Binary alloy on the hcp lattice, with V₁, V₁′ and V₃

The infinite hcp lattice consists of the integer points (x, y, z) with x − y ≡ 0 mod 3 for even z and x − y ≡ 1 mod 3 for odd z, with metric R² = x² + xy + y² + 2z². Each site has an occupation n = 0 or 1, and H = Σ V nᵢnⱼ, counting each pair once, with couplings labelled by symmetry class. A solute atom has n = 1, and a host atom n = 0.

class | R² | example | pairs per site
1 | 3 | (0,0,0) to (1,1,0), Δz = 0 | 3
1′ | 3 | (0,0,0) to (1,0,1), Δz = ±1 | 3
3 | 8 | (0,0,0) to (0,0,2) | 1

Bound the least energy per site E₀ at each concentration θ from 0 to 1/2, for (V₁, V₁′, V₃) = (20, 19, 9), (2, 1, −1), (12, −8, −1), (6, 1, 3), (2, 2, 1) and (10, −8, 3).

With spatial averages θ = ⟨n⟩ and P = ⟨nᵢnⱼ⟩, the energy per site is E = 3V₁P₁ + 3V₁′P₁′ + V₃P₃. An inequality that holds in every state of a small cluster can be averaged over all the cluster's symmetry images. That makes it a linear constraint on these moments in any configuration, periodic or not. Below, a, b, c, … are the values on a cluster's sites, in order, and brackets give the classes of their pairs. Coexisting domains of two structures attain the chord between their points (θ, E). Kanamori's method proves a chord to be E₀ by writing E minus the chord as a sum of nonnegative terms.

For (20, 19, 9), E = 60P₁ + 57P₁′ + 9P₃. A search of periodic cells suggests these structures, with moments (θ, P₁, P₁′, P₃):
I: the pure host; (0, 0, 0, 0); E = 0
II: solute atoms only where 2x − z ≡ 0 mod 5 (10-site cell, space group C2/c); (1/5, 0, 0, 0); E = 0
III: solute atoms only at (0,0,0), (0,2,1), with periods (0,0,2), (2,2,0), (−2,4,0) (8-site cell, D0₁₉ order); (1/4, 0, 0, 1/4); E = 9/4
IV: solute atoms only where x + y − z ≡ 0 mod 3 (6-site cell, space group C2/c); (1/3, 0, 1/9, 0); E = 19/3
V: solute atoms only where 2x − z ≡ 0, 1 mod 5 (10-site cell, space group C2/c); (2/5, 1/15, 2/15, 0); E = 58/5
VI: solute atoms only where x + y ≡ 0 mod 2 (4-site cell, B19 order); (1/2, 1/6, 1/6, 1/2); E = 24

Chord I–II is exact, as E = 60P₁ + 57P₁′ + 9P₃ ≥ 0.
On the triangular bipyramid a (1,0,−1), b (2,−1,0), c (0,0,0), d (1,1,0), e (1,0,1) [bc, bd, cd in class 1; ab, ac, ad, be, ce, de in 1′; ae in 3], the integer N = a+b+c+d+e has ⟨N⟩ = 5θ and ⟨N²⟩ = 5θ + 6P₁ + 12P₁′ + 2P₃, so (N−1)(N−2) ≥ 0 gives L₁ = 1 − 5θ + 3P₁ + 6P₁′ + P₃ ≥ 0.
Chord II–III is exact, as E − (45θ − 9) = 9L₁ + 33P₁ + 3P₁′ ≥ 0.
On the regular tetrahedron a (2,−1,0), b (0,0,0), c (1,1,0), d (1,0,1) [ab, ac, bc in 1; ad, bd, cd in 1′], N = a+b+c+d has ⟨N⟩ = 4θ and ⟨N²⟩ = 4θ + 6P₁ + 6P₁′, so (N−1)(N−2) ≥ 0 gives L₂ = 1 − 4θ + 3P₁ + 3P₁′ ≥ 0.
Chord III–IV is exact, as E − (49θ − 10) = 9L₁ + L₂ + 30P₁ ≥ 0.
On (0,0,0), (1,1,0), (−1,2,0) [all pairs in class 1], (a+b+c−1)(a+b+c−2) ≥ 0 gives L₃ = 1 − 3θ + 3P₁ ≥ 0.
Chord IV–V is exact, as E − (79θ − 20) = 9L₁ + L₂ + 10L₃ ≥ 0.
On the sites of L₁, N = a+b+c+d+e has ⟨N⟩ = 5θ and ⟨N²⟩ = 5θ + 6P₁ + 12P₁′ + 2P₃, so (N−2)(N−3) ≥ 0 gives L₄ = 3 − 10θ + 3P₁ + 6P₁′ + P₃ ≥ 0.
Chord V–VI is exact, as E − (124θ − 38) = L₂ + 10L₃ + 9L₄ ≥ 0.

The formation energies E − 126θ are −126/5 (II), −117/4 (III), −107/3 (IV), −194/5 (V) and −39 (VI). A linear program at fixed θ also bounds E₀, starting from the range that the one-site moment leaves each term alone (Fréchet's inequalities). The table gives its bound at the θ of II, III, IV, V and VI as larger clusters are admitted, and the worst gap there, relative to the 214/25 by which V beats a random arrangement with the same θ, which has E = 504/25.

θ | 1/5 | 1/4 | 1/3 | 2/5 | 1/2 | gap
each term alone (Fréchet) | 0 | 0 | 0 | 0 | 0 | 280%
plus L on ≤ 3 sites | 0 | 0 | 0 | 4 | 10 | 164%
plus L on ≤ 4 sites | 0 | 0 | 19/3 | 58/5 | 39/2 | 53%
plus L on ≤ 5 sites | 0 | 9/4 | 19/3 | 58/5 | 24 | 0

For (2, 1, −1), E = 6P₁ + 3P₁′ − P₃. The candidates are:
I: θ = 0, E = 0
III: θ = 1/4, E = −1/4
VII: solute atoms only where y ≡ 0 mod 3 (6-site cell, space group Cmcm); (1/3, 0, 1/9, 1/3); E = 0
VI: θ = 1/2, E = 1

On (0,0,0), (0,0,2) [in class 3], L₅ = ⟨b(1−a)⟩ = θ − P₃ ≥ 0.
Chord I–III is exact, as E + θ = L₅ + 6P₁ + 3P₁′ ≥ 0.
Chord III–VII is exact, as E − (3θ − 1) = L₂ + L₅ + 3P₁ ≥ 0.
Chord VII–VI is exact, as E − (6θ − 2) = L₂ + L₃ + L₅ ≥ 0.
The formation energies E − 8θ are −9/4 (III), −8/3 (VII) and −3 (VI). At θ = 1/2 the linear program's bound, with Fréchet's inequalities always kept, drops from 1 to 1/2 without L₃. No other single L matters there.

For (12, −8, −1), E = 36P₁ − 24P₁′ − P₃. The candidates are:
I: θ = 0, E = 0
VII: θ = 1/3, E = −3
VIII: solute atoms only where x + y + z ≡ 0 mod 2 (4-site cell, space group Pmmn); (1/2, 1/6, 1/3, 1/2); E = −5/2

On the sites of L₂, N = a+b+c−d has ⟨N⟩ = 2θ and ⟨N²⟩ = 4θ + 6P₁ − 6P₁′, so N(N−1) ≥ 0 gives L₆ = θ + 3P₁ − 3P₁′ ≥ 0.
Chord I–VII is exact, as E + 9θ = L₅ + 8L₆ + 12P₁ ≥ 0.
Chord VII–VIII is exact, as E − (3θ − 4) = 4L₃ + L₅ + 8L₆ ≥ 0.
The formation energies E − 11θ are −20/3 (VII) and −8 (VIII). At θ = 1/2 the linear program's bound drops from −5/2 to −7/2 without L₃ and −13/2 without L₆. No other single L matters there.

For (6, 1, 3), E = 18P₁ + 3P₁′ + 3P₃. The candidates are:
I: θ = 0, E = 0
II: θ = 1/5, E = 0
IV: θ = 1/3, E = 1/3
V: θ = 2/5, E = 8/5
IX: solute atoms only where 2x + 2y + z ≡ 0, 1 mod 4 (4-site cell, space group C2/m); (1/2, 1/6, 1/4, 0); E = 15/4

Chord I–II is exact, as E = 18P₁ + 3P₁′ + 3P₃ ≥ 0.
Chord II–IV is exact, as E − ((5/2)θ − 1/2) = (1/2)L₁ + (33/2)P₁ + (5/2)P₃ ≥ 0.
Chord IV–V is exact, as E − (19θ − 6) = (1/2)L₁ + (11/2)L₃ + (5/2)P₃ ≥ 0.
Chord V–IX is exact, as E − ((43/2)θ − 7) = (11/2)L₃ + (1/2)L₄ + (5/2)P₃ ≥ 0.
The formation energies E − 24θ are −24/5 (II), −23/3 (IV), −8 (V) and −33/4 (IX).

For (2, 2, 1), E = 6P₁ + 6P₁′ + P₃. The candidates are:
I: θ = 0, E = 0
II: θ = 1/5, E = 0
IV: θ = 1/3, E = 2/3
V: θ = 2/5, E = 6/5
VI: θ = 1/2, E = 5/2

Chord I–II is exact, as E = 6P₁ + 6P₁′ + P₃ ≥ 0.
Chord II–IV is exact, as E − (5θ − 1) = L₁ + 3P₁ ≥ 0.
Chord IV–V is exact, as E − (8θ − 2) = L₁ + L₃ ≥ 0.
Chord V–VI is exact, as E − (13θ − 4) = L₃ + L₄ ≥ 0.
The formation energies E − 13θ are −13/5 (II), −11/3 (IV), −4 (V) and −4 (VI).

For (10, −8, 3), E = 30P₁ − 24P₁′ + 3P₃. The candidates are:
I: θ = 0, E = 0
IV: θ = 1/3, E = −8/3
VIII: θ = 1/2, E = −3/2

Chord I–IV is exact, as E + 8θ = 8L₆ + 6P₁ + 3P₃ ≥ 0.
On the sites of L₁, N = b+c+d−a−e has ⟨N⟩ = θ and ⟨N²⟩ = 5θ + 6P₁ − 12P₁′ + 2P₃, so N(N−1) ≥ 0 gives L₇ = 2θ + 3P₁ − 6P₁′ + P₃ ≥ 0.
Chord IV–VIII is exact, as E − (7θ − 5) = 5L₃ + 2L₆ + 3L₇ ≥ 0.
The formation energies E − 9θ are −17/3 (IV) and −6 (VIII). At θ = 1/2 the linear program's bound drops from −3/2 to −11/4 without L₃ and −3 without L₇. No other single L matters there.

The searches whose results were kept took 0.02 s, with candidate clusters and inequalities already listed.